Quantum free energy of a well with a radial quartic term at T = 1

With ħ and Boltzmann's constant 1, H = (p_x² + p_y²)/2 + V on the whole plane, and V = 2y² + (1/4)(x² + y²)². Bound F = −T ln Z, where Z = tr e^(−H/T).

Bounds are rounded outwards (lower ones down, upper ones up), and the gaps between them come from the printed numbers, unless stated otherwise.

Expanded, V = (1/4)x⁴ + (1/2)x²y² + (1/4)y⁴ + 2y².

Take a Gaussian state centred at 0 with covariances [4/7, 0; 0, 2/7] in position and [6/5, 0; 0, 7/5] in momentum. By Wick, ⟨x⁴⟩ = 48/49, ⟨x²y²⟩ = 8/49, ⟨y⁴⟩ = 12/49 and ⟨y²⟩ = 2/7, so ⟨H⟩ = 13/10 + 12/49 + 4/49 + 3/49 + 4/7 = 1107/490. The covariances' product has eigenvalues (n + ½)² = 2/5, 24/35, and those Bose occupations give the entropy S = Σ[(n + 1)ln(n + 1) − n ln n] ≈ 1.1511. Any state has ⟨H⟩ − TS ≥ F (Gibbs–Bogoliubov), so F ≤ 1.1081.

Oscillator states |n,m⟩ of frequencies 4/3 and 7/3 have ⟨H⟩ ≈ 0.21094n² + 0.16071nm + 0.068878m² + 0.95796n + 2.1730m + 1.5253, whose lowest values are 1.525, 2.694, 3.767, 4.285, 5.097, 6.147. By Peierls's inequality their Boltzmann factors sum to at most Z, so all those with n, m ≤ 17 together give F ≤ 1.0958.

From below, V = (2/3)x² + (8/3)y² − 4/9 + P with P = (1/4)(x² + y² − 4/3)² ≥ 0. Dropping P lowers every level, and leaves a harmonic well with floor −4/9 and ω² = 4/3, 16/3. The floor plus Σ T ln(2 sinh(ω/2T)), about −0.44444 + 0.19879 + 1.05009, gives F ≥ 0.8044.

Golden–Thompson, tr e^(A+B) ≤ tr e^A e^B, puts F above its classical value: Z ≤ (T/2π) ∫e^(−V/T). The first factor is 0.15915, and interval arithmetic puts the integral at most 2.9033, so F ≥ 0.7720.

Jensen's inequality for paths about their centroid (Feynman–Hibbs) smears V with variance 1/(12T) = 1/12 into (1/4)x⁴ + (1/2)x²y² + (1/4)y⁴ + (1/6)x² + (13/6)y² + 13/72. The same formula then bounds Z from below, with an integral of at least 2.1268, so F ≤ 1.0833.

Another split, picked for its gap in a larger basis, is V = 3x² + 5y² − 9 + P with P = (1/4)(x² + y² − 6)². Now keep P, and let Π project on the harmonic well's states of few quanta. The levels of ΠHΠ bound F from above. Replacing P by the smaller PΠ(ΠPΠ)⁻¹ΠP (Bazley–Fox) bounds it from below, and changes only finitely many harmonic levels, so the rest sum exactly. Gaps are relative to the estimated mean energy above V's minimum, Δ ≈ 2.20.
quanta | states | F ≥ | F ≤ | gap/Δ | time
1 | 3 | −2.064 | 1.486 | 161% | <0.01 s
2 | 6 | −0.154 | 1.248 | 64% | <0.01 s
4 | 15 | 1.035 | 1.092 | 2.6% | <0.01 s
6 | 28 | 1.0699 | 1.0715 | 0.073% | <0.01 s
8 | 45 | 1.070461 | 1.070533 | 0.0033% | <0.01 s
12 | 91 | 1.0704692 | 1.0704699 | 3.2×10⁻⁵% | 0.03 s
With 15 states the first levels lie in [1.5123, 1.5130], [2.63, 2.72], [3.73, 3.78], [4.13, 4.22], [4.97, 5.08], [5.03, 6.16]. With the first split, 45 states would leave an unrounded gap of 0.050% of Δ. That split's harmonic bound beats the first row's lower bound.

These are the bounds on F over a range of temperatures, with each simple method's parameters chosen anew.
T | harmonic: F ≥ | classical: F ≥ | 91 states | Gaussian: F ≤ | Peierls: F ≤ | Hibbs: F ≤
2 | −1.081 | −0.793 | [−0.608, −0.607] | −0.516 | −0.551 | −0.605
1 | 0.804 | 0.772 | [1.070, 1.071] | 1.109 | 1.096 | 1.084
1/2 | 1.289 | 0.976 | [1.457, 1.458] | 1.474 | 1.472 | 1.527
1/4 | 1.374 | 0.786 | [1.510, 1.511] | 1.522 | 1.519 | 1.851